Delsarte–Yudin bounds for 57 particles on the sphere S² with the Riesz repulsion 1/r⁶

N = 57 classical particles lie on the unit sphere in ℝ³, and r is the chord between two. The energy E sums 1/r⁶ over all 1596 pairs, and E₀ is its minimum.

Bounds are rounded outwards (lower ones down, upper ones up). Gaps come from the printed bounds, and shares of the gap are rounded so that they add up.

With t = x·y = 1 − r²/2, a pair has f(t) = 1/(2 − 2t)³. The zonal polynomials of S² are P₁ = t, P₂ = (3t² − 1)/2, P₃ = (5t³ − 3t)/2, P₄ = (35t⁴ − 30t² + 3)/8, P₅ = (63t⁵ − 70t³ + 15t)/8, P₆ = (231t⁶ − 315t⁴ + 105t² − 5)/16, P₇ = (429t⁷ − 693t⁵ + 315t³ − 35t)/16, … By the addition theorem, each structure factor S_k = 1 + (2/57) Σ_pairs P_k(t) is a sum of squares. For h = Σ c_k P_k,
E = 1624.5 c₀ − 28.5 h(1) + Σ_pairs (f − h) + 28.5 Σ_(k≥1) c_k S_k,
so E₀ ≥ 1624.5 c₀ − 28.5 h(1) if h ≤ f and c₁, c₂, … ≥ 0.

Where should h touch f? The uniform moments are ⟨t^j⟩ = 0, 1/3, 0, 1/5, 0, 1/7, 0, 1/9, 0, … If S₁ to S_m vanished, a particle's 56 partners would have Σ t^j = 57⟨t^j⟩ − 1 = −1, 18, −1, 52/5, −1, 50/7, −1, 16/3, −1, … up to j = m. Rule m, the Gauss or Radau quadrature for these sums, puts w partners at each root t of a polynomial. As f's derivatives are nonnegative, its Hermite interpolant there is an h ≤ f. Each has c_k ≥ 0, and proves E₀ ≥ 28.5 Σ w f. The last column is the rule's own 1 + Σ w P_(m+1)(t), which no real configuration can make negative. The table skips some m, and its entries are calculated from the unrounded t and w.
m | polynomial | t (w) | f(t) | lower bound | S_(m+1)
1 | 56t + 1 | −0.018 (56) | 0.1185 | 189 | −27
2 | (t + 1)(55t − 17) | −1 (13.99), 0.309 (42.01) | 0.01563, 0.3790 | 460 | −29
3 | 53t² + 2t − 17 | −0.586 (27.95), 0.548 (28.05) | 0.03136, 1.352 | 1105 | −20
4 | (t + 1)(85t² − 30t − 17) | −1 (6.2), −0.304 (28.62), 0.657 (21.17) | 0.01563, 0.05633, 3.104 | 1921 | −21
7 | 1435t⁴ + 140t³ − 1170t² − 60t + 111 | −0.865 (9.65), −0.357 (18.1), 0.305 (18.15), 0.819 (10.1) | 0.01927, 0.04998, 0.3731, 21.17 | 6316 | −13
10 | (t + 1)(2079t⁵ − 525t⁴ − 1890t³ + 350t² + 315t − 25) | −1 (1.51), −0.812 (8.7), −0.418 (13.23), 0.076 (14.28), 0.541 (11.69), 0.866 (6.59) | 0.01563, 0.02102, 0.04383, 0.1583, 1.292, 51.82 | 10249 | −8.7
12 | (t + 1)(2145t⁶ − 66t⁵ − 2475t⁴ + 60t³ + 675t² − 10t − 25) | −1 (1.03), −0.870 (6.09), −0.586 (9.82), −0.201 (11.8), 0.217 (11.72), 0.597 (9.63), 0.874 (5.91) | 0.01563, 0.01912, 0.03131, 0.07208, 0.2607, 1.914, 62.24 | 11140 | −0.96
13 | 3432t⁷ + 3003t⁶ − 4158t⁵ − 3465t⁴ + 1260t³ + 945t² − 70t − 35 | −0.977 (1.89), −0.841 (5.99), −0.564 (9.57), −0.188 (11.55), 0.223 (11.55), 0.599 (9.55), 0.874 (5.9) | 0.01617, 0.02003, 0.03265, 0.07450, 0.2666, 1.936, 62.47 | 11157 | 11
At m = 14, the rule has a root outside (−1, 1). Rule 13 has S₁₅ = 5.9, S₁₆ = −7.3, S₁₇ = 1.5, S₁₈ = −0.81, S₁₉ = 0.68.

For an explicit h of degree 7, round the nodes to −0.9, −0.9, −0.4, −0.4, 0.3, 0.3, 0.8, 0.8 (doubled where h is tangent). Calculated unrounded and shown to 4 decimals, f's divided differences are
order 0: 0.0182, 0.0182, 0.0456, 0.0456, 0.3644, 0.3644, 15.625, 15.625
order 1: 0.0288, 0.0547, 0.0976, 0.4555, 1.5618, 30.5211, 234.375
order 2: 0.0518, 0.0859, 0.5113, 1.5804, 57.9186, 407.7077
order 3: 0.0683, 0.3545, 1.5273, 46.9484, 699.5783
order 4: 0.2385, 0.9773, 37.8509, 543.8582
order 5: 0.6157, 21.6903, 421.6727
order 6: 12.3969, 235.2838
order 7: 131.1099
h = 0.0182 + 0.0288(t + 0.9) + 0.0518(t + 0.9)² + 0.0683(t + 0.9)²(t + 0.4) + 0.2385(t + 0.9)²(t + 0.4)² + 0.6157(t + 0.9)²(t + 0.4)²(t − 0.3) + 12.3969(t + 0.9)²(t + 0.4)²(t − 0.3)² + 131.1099(t + 0.9)²(t + 0.4)²(t − 0.3)²(t − 0.8)
= −0.9637 + 1.2865t + 21.6524t² − 0.9822t³ − 121.4734t⁴ − 61.1232t⁵ + 169.7288t⁶ + 131.1099t⁷
= 6.2061 + 18.2049 P₁ + 25.8448 P₂ + 28.0637 P₃ + 25.1371 P₄ + 19.1327 P₅ + 11.7561 P₆ + 4.8899 P₇.
Here f − h = (t + 0.9)²(t + 0.4)²(t − 0.3)²(t − 0.8)² f⁽⁸⁾(ξ)/40320 ≥ 0, h(1) = 139.235 and E₀ ≥ 6113.

Rule 13 violates S₁₆ ≥ 0. Linear programs go further, with h ≤ f proved in interval arithmetic.
degree | k > 13 held at S_k ≈ 0 | nearest shells t (w) with w ≥ 0.01, uncertified | lower bound | next S_k ≤ −0.002 (k ≤ 36) | seconds
16 | 16 | 0.229 (11.26), 0.6 (9.5), 0.874 (5.89) | 11164 | S₁₇ = −3.4 | 0.07
17 | 15, 16, 17 | 0.244 (10.18), 0.601 (9.39), 0.874 (5.88) | 11175 | S₁₈ = −3.6 | 0.08
18 | 16, 17, 18 | 0.311 (5.65), 0.606 (9.05), 0.874 (5.85) | 11206 | S₁₉ = −3.1 | 0.07
19 | 15, 16, 17, 18, 19 | 0.387 (3.45), 0.612 (8.59), 0.875 (5.83) | 11229 | S₂₀ = −3.7 | 0.08
36 | 15, 16, 17, 18, 19, 20, 21, 22, 23, 26, 27, 30, 31, 32, 33, 34, 35, 36 | 0.533 (4.85), 0.64 (5.39), 0.875 (5.76) | 11283 | – | 0.1

The best of 1000 numerical descents has, numerically, the point group D3, 10 kinds of site and the Delaunay coordinations 5 (×12), 6 (×45), with t from −0.999 to 0.891. Its verified energy gives 11283 ≤ E₀ ≤ 11781. Relative to the upper bound, the gap is 98% at degree 1, 96% at 2, 91% at 3, 84% at 4, 46% at 7, 13% at 10, 5.4% at 12, 5.3% at 13, 5.2% at 16, 5.1% at 17, 4.9% at 18, 4.7% at 19 and 4.2% at 36.

Of the remaining gap of 498, Σ (f − h) supplies 52.6% (all shares are uncertified, and from unrounded values). Here the trial's pairs are assigned to the relaxed optimum's nearest shell in t, for the first 7 of 16:
r | partners, relaxed | partners, trial | share of gap
0.499 | 5.76 | 6 | 50.9%
0.849 | 5.39 | 4.84 | 1.5%
0.967 | 4.85 | 4.84 | 0.1%
1.102 | 0.071 | 1.37 | under 0.1%
1.241 | 9.06 | 7.79 | 0.1%
1.375 | 3.44 | 4.21 | under 0.1%
1.518 | 2.08 | 3.16 | under 0.1%
The S_k supply 47.4%, with 23.5% from those that the next table leaves out. Forbidding P_k at degree 36 adds the last column to the relative gap. A 0 means zero within the solvers' tolerance.
k | c_k | relaxed S_k | trial S_k | share of gap | loss
1 | 56.5 | 0 | 0 | 0% | 95%
2 | 84.2 | 0 | 3.3×10⁻⁵ | under 0.1% | 93%
11 | 7.94 | 0 | 0.015 | 0.7% | 7.5%
12 | 2.25 | 0 | 0.63 | 8.1% | 1.5%
13 | 0 | 1.7 | 2.5 | 0% | 0
14 | 0 | 10 | 7.0 | 0% | 0
15 | 1.03 | 0 | 0.86 | 5.1% | 0.18%
16 | 2.11 | 0 | 0.17 | 2.1% | 0.56%
17 | 2.70 | 0 | 0.51 | 7.9% | 0.46%

No slack term can exceed the gap, so a ground state has every r ≥ 0.32 (by interval bounds on the last f − h; the trial's least is 0.467) and S₁ ≤ 498/(28.5c₁) ≤ 0.31, or |Σx| ≤ 4.3.